Entropy of the hard-core lattice gas on the stacked dice lattice

The infinite stacked dice lattice has sites A, B and C in each cell (x,y,z). The bonds are A–A(0,0,1), A–B, A–B(−1,0,0), A–B(0,−1,0), B–B(0,0,1), B–C, B–C(−1,0,0), B–C(0,−1,0), C–C(0,0,1) and their translates, where a bare letter means cell 0. Each site holds n = 0 or 1 particles. The Boltzmann weight has a factor (1 − nᵢnⱼ) for each bond. Z sums these weights on a box of N sites with free boundaries. Bound p = lim (ln Z)/N, the entropy per site.

Bounds are rounded outwards (lower ones down, upper ones up). Gaps and percentages come from the printed numbers.

Label sublattices by z mod 2, and give the states 0, 1 independent probabilities (1, 0) on A₀, B₁ and C₀; (1/2, 1/2) on A₁, B₀ and C₁, which breaks no exclusion. No state has an entropy above p, so p ≥ 0.3465.

Order the sites by z, then y, then x, then letter, and write the weight as a product of one factor W per site, which depends on that site and on a few earlier ones, its shield. Summing over the last site turns its W into a number R(shield), and so on backwards, so each site multiplies Z by between min R and max R. Moving a positive factor from some sites in one W to their translates in another leaves p unchanged, and can make R more even. Each site is numbered 0, and its shield 1, 2, … is the first k of its list, but always includes those before the semicolon, with which it interacts.
A: B(−1,0,0), B(0,−1,0), A(0,0,−1); C(−1,0,0), C(0,−1,0), B(0,0,−1), B(1,−1,0), C(0,0,−1), A(0,1,−1), A(1,0,−1), C(1,−1,0), B(0,1,−1)
B: A, C(−1,0,0), C(0,−1,0), B(0,0,−1); B(1,−1,0), C(0,0,−1), A(0,1,−1), A(1,0,−1), C(1,−1,0), B(0,1,−1), B(1,0,−1), B(−1,1,−1)
C: B, C(0,0,−1); C(1,−1,0), B(0,1,−1), B(1,0,−1), A(1,1,−1), B(1,−1,0), B(2,−1,0), C(0,1,−1), C(1,0,−1), A(0,2,−1), C(−1,1,−1)
States that break an exclusion within the shield cannot occur, and are left out.

With nothing moved, only the sites that interact with site 0 matter.
A: W = (1 − n₀n₁)(1 − n₀n₂)(1 − n₀n₃), so R(000) = 2, and otherwise R = 1.
B: W = (1 − n₀n₁)(1 − n₀n₂)(1 − n₀n₃)(1 − n₀n₄), so R(0000) = 2, and otherwise R = 1.
C: W = (1 − n₀n₁)(1 − n₀n₂), so R(00) = 2, R(01) = R(10) = R(11) = 1.
Hence 1 × 1 × 1 ≤ e^(3p) ≤ 2 × 2 × 2, and 0.000 ≤ p ≤ 0.694.

At k = 2, move factors from 3 of A to 0 of A; 1 of A to 0 of B; 2 of A to 0 of B; 4 of B to 0 of B; 1 of C to 0 of B and 2 of C to 0 of C.
A: W = (1 − n₀n₁)(1 − n₀n₂)(1 − n₀n₃) · (4/5)^(n₀ − n₁ − n₂ − n₃), so R(000) = 1 + 4/5 = 9/5, R(001) = R(010) = R(100) = 5/4, R(011) = R(101) = R(110) = 25/16, R(111) = 125/64.
B: W = (1 − n₀n₁)(1 − n₀n₂)(1 − n₀n₃)(1 − n₀n₄) · (4/5)^(2n₀) · (3/4)^(2n₀ − n₄), so R(0000) = 1 + 9/25 = 34/25, R(0010) = R(0100) = R(0110) = R(1000) = R(1010) = R(1100) = R(1110) = 1, and otherwise R = 4/3.
C: W = (1 − n₀n₁)(1 − n₀n₂) · (4/3)^(−n₀ + n₁ + n₂), so R(00) = 1 + 3/4 = 7/4, R(01) = R(10) = 4/3, R(11) = 16/9.
Hence 5/4 × 1 × 4/3 ≤ e^(3p) ≤ 125/64 × 34/25 × 16/9, and 0.170 ≤ p ≤ 0.518.

Next, arbitrary moved factors are optimized for each side separately, the lower one by a local search. The upper bound is then the Markov entropy decomposition, which replaces the entropy per site by that of a site given its shield. Gaps are relative to Δ ≈ 0.372, the midpoint of the best bounds.
k | shield states | p ≥ | p ≤ | gap/Δ | time
2 | 28 | 0.336 | 0.482 | 39% | 0.09 s
3 | 32 | 0.336 | 0.455 | 32% | 0.09 s
4 | 40 | 0.336 | 0.453 | 31% | 0.08 s
5 | 62 | 0.341 | 0.425 | 23% | 0.1 s
6 | 91 | 0.341 | 0.409 | 18% | 0.1 s
8 | 253 | 0.341 | 0.394 | 14% | 0.2 s
10 | 705 | 0.347 | 0.392 | 12% | 0.3 s
12 | 1,858 | 0.353 | 0.391 | 10% | 1 s

Adding C(0,−1,0) for A, B(1,−1,0) for B and B(1,0,−1) for C at k = 5 divides the gap by 1.4, while adding C(−1,0,0) for A and B(0,1,−1) for C at k = 4 removes 1.7% of it. The table's lower bounds first beat the product state's at k = 10. The Bethe approximation, 0.3640, is not excluded by the bounds. At k = 8, the upper bound is 0.694 with nothing moved, 0.482 with one-site factors, 0.408 with pairs, 0.395 with triples and 0.394 with four-site factors, as with all factors.

The local distribution that attains the k = 12 upper bound has, uncertified, ⟨nᵢ⟩ = 0.233, against 0.250 in the product state. With an added weight w^(nᵢ) for each site, w = 2/3 gives p ≤ 0.305 and w = 3/2 gives p ≤ 0.494. As p is convex in ln w, with slope ⟨nᵢ⟩, chords to p ≥ 0.353 prove 0.11 ≤ ⟨nᵢ⟩ ≤ 0.35, averaged over sites.